Completing the square for a well between two plateaus

(a) A particle on the line has H = −d²/dx² + V with V = 4 tanh⁴x + (1/2) tanh²x − (1/2) tanh x (ħ²/2m = 1). E₀ is its lowest energy. Bound E₀ from below by factorizing H, and from above by a trial state.
(b) As in (a), with V = 4 tanh⁴x + 4 tanh²x − (1/2) tanh x.

Bounds are rounded outwards (lower ones down, upper ones up). Gaps, and the percentages by which bounds miss, come from the rounded numbers as printed.

(a) Put t = tanh x ∈ (−1, 1), so that t′ = 1 − t² and V = 4t⁴ + t²/2 − t/2, which tends to 5 on the left and 4 on the right.

For real W(x), integrating ‖ψ′ + Wψ‖² by parts gives H = A†A + U, with A = d/dx + W and U = V + W′ − W². As A†A ≥ 0, E₀ ≥ inf U, and a number lies under U if the difference can be written with no negative term.

With W = at, U = 4t⁴ + (−a² − a + 1/2)t² − t/2 + a, and inf U is largest near a = 1.15. For W = t,
  W′ = 1 − t² and W² = t²
  U = 4t⁴ − 3t²/2 − t/2 + 1
  U − 5/8 = 4t⁴ − 3t²/2 − t/2 + 3/8 = (t − 1/2)²[4(t + 1/2)² + 1/2] ≥ 0
so E₀ ≥ 5/8 = 0.625.

With W = bt³ + at, U = −b²t⁶ + (−2ab − 3b + 4)t⁴ + (−a² − a + 3b + 1/2)t² − t/2 + a, and inf U is largest near a = 1.05 and b = 0.706. For W = 3t³/4 + t,
  W′ = −9t⁴/4 + 5t²/4 + 1 and W² = 9t⁶/16 + 3t⁴/2 + t²
  U = −9t⁶/16 + t⁴/4 + 3t²/4 − t/2 + 1
  U − 1151/1296 = −9t⁶/16 + t⁴/4 + 3t²/4 − t/2 + 145/1296 = (t − 1/3)²[(1 − t)[(t + 1)[(9/16)(t + 1/3)² + 7/16] + 7/24] + 1/144] + (5/216)(t + 1) ≥ 0
so E₀ ≥ 1151/1296 > 0.888.

Upper bound. The mean energy of any trial state is at least E₀. Take ψ = φ = e^(x/5) (sech x)^(8/5), so that ψ′/φ = 1/5 − 8t/5. Averaging over the normalized φ², (n + 16/5)⟨tⁿ⁺¹⟩ = n⟨tⁿ⁻¹⟩ + (2/5)⟨tⁿ⟩, so ⟨t⟩ = 1/8, ⟨t²⟩ = 1/4 and ⟨t⁴⟩ = 101/806. Then
  kinetic = ⟨64t²/25 − 16t/25 + 1/25⟩ = 16/25 − 2/25 + 1/25 = 3/5
  potential = ⟨4t⁴ + t²/2 − t/2⟩ = 202/403 + 1/8 − 1/16 = 3635/6448
and E₀ ≤ 3/5 + 3635/6448 = 37519/32240 < 1.164.

So 0.888 ≤ E₀ ≤ 1.164, a gap of 22% of the zero-point energy (1.23). Numerically (uncertified) E₀ ≈ 1.1544. On the same scale the lower bounds 0.625 and 0.888 miss it by 43% and 22%, and the upper by 0.78%. In the numerical state, and for the last W, ⟨A†A⟩ makes up 10% of E₀ − 1151/1296 and ⟨U − 1151/1296⟩ the other 90%.

(b) Put t = tanh x ∈ (−1, 1), so that t′ = 1 − t² and V = 4t⁴ + 4t² − t/2, which tends to 17/2 on the left and 15/2 on the right.

With W = at, U = 4t⁴ + (−a² − a + 4)t² − t/2 + a, and inf U is largest near a = 1.83. For W = 2t,
  W′ = 2 − 2t² and W² = 4t²
  U = 4t⁴ − 2t² − t/2 + 2
  U − 37/25 = 4t⁴ − 2t² − t/2 + 13/25 = 4(t² − 3/10)² + (2/5)(t − 5/8)² + 3/800 ≥ 0
so E₀ ≥ 37/25 = 1.48.

With W = bt + a, U = 4t⁴ + (−b² − b + 4)t² − (2ab + 1/2)t + b − a², and inf U is largest near a = −0.129 and b = 1.93. For W = 2t − 1/8,
  W′ = 2 − 2t² and W² = 4t² − t/2 + 1/64
  U = 4t⁴ − 2t² + 127/64
  U − 111/64 = 4t⁴ − 2t² + 1/4 = 4(t² − 1/4)² ≥ 0
so E₀ ≥ 111/64 > 1.7343.

Upper bound. Take ψ = φ = e^(x/8) (sech x)^(9/4), so that ψ′/φ = 1/8 − 9t/4. Averaging over the normalized φ², (n + 9/2)⟨tⁿ⁺¹⟩ = n⟨tⁿ⁻¹⟩ + (1/4)⟨tⁿ⟩, so ⟨t⟩ = 1/18, ⟨t²⟩ = 73/396 and ⟨t⁴⟩ = 1535/20592. Then
  kinetic = ⟨81t²/16 − 9t/16 + 1/64⟩ = 657/704 − 1/32 + 1/64 = 323/352
  potential = ⟨4t⁴ + 4t² − t/2⟩ = 1535/5148 + 73/99 − 1/36 = 1297/1287
and E₀ ≤ 323/352 + 1297/1287 = 79295/41184 < 1.9254.

So 1.7343 ≤ E₀ ≤ 1.9254, a gap of 9.9% of the zero-point energy (1.94). Numerically (uncertified) E₀ ≈ 1.92098. On the same scale the lower bounds 1.4800 and 1.7343 miss it by 23% and 9.6%, and the upper by 0.23%. In the numerical state, and for the last W, ⟨A†A⟩ makes up 4% of E₀ − 111/64 and ⟨U − 111/64⟩ the other 96%.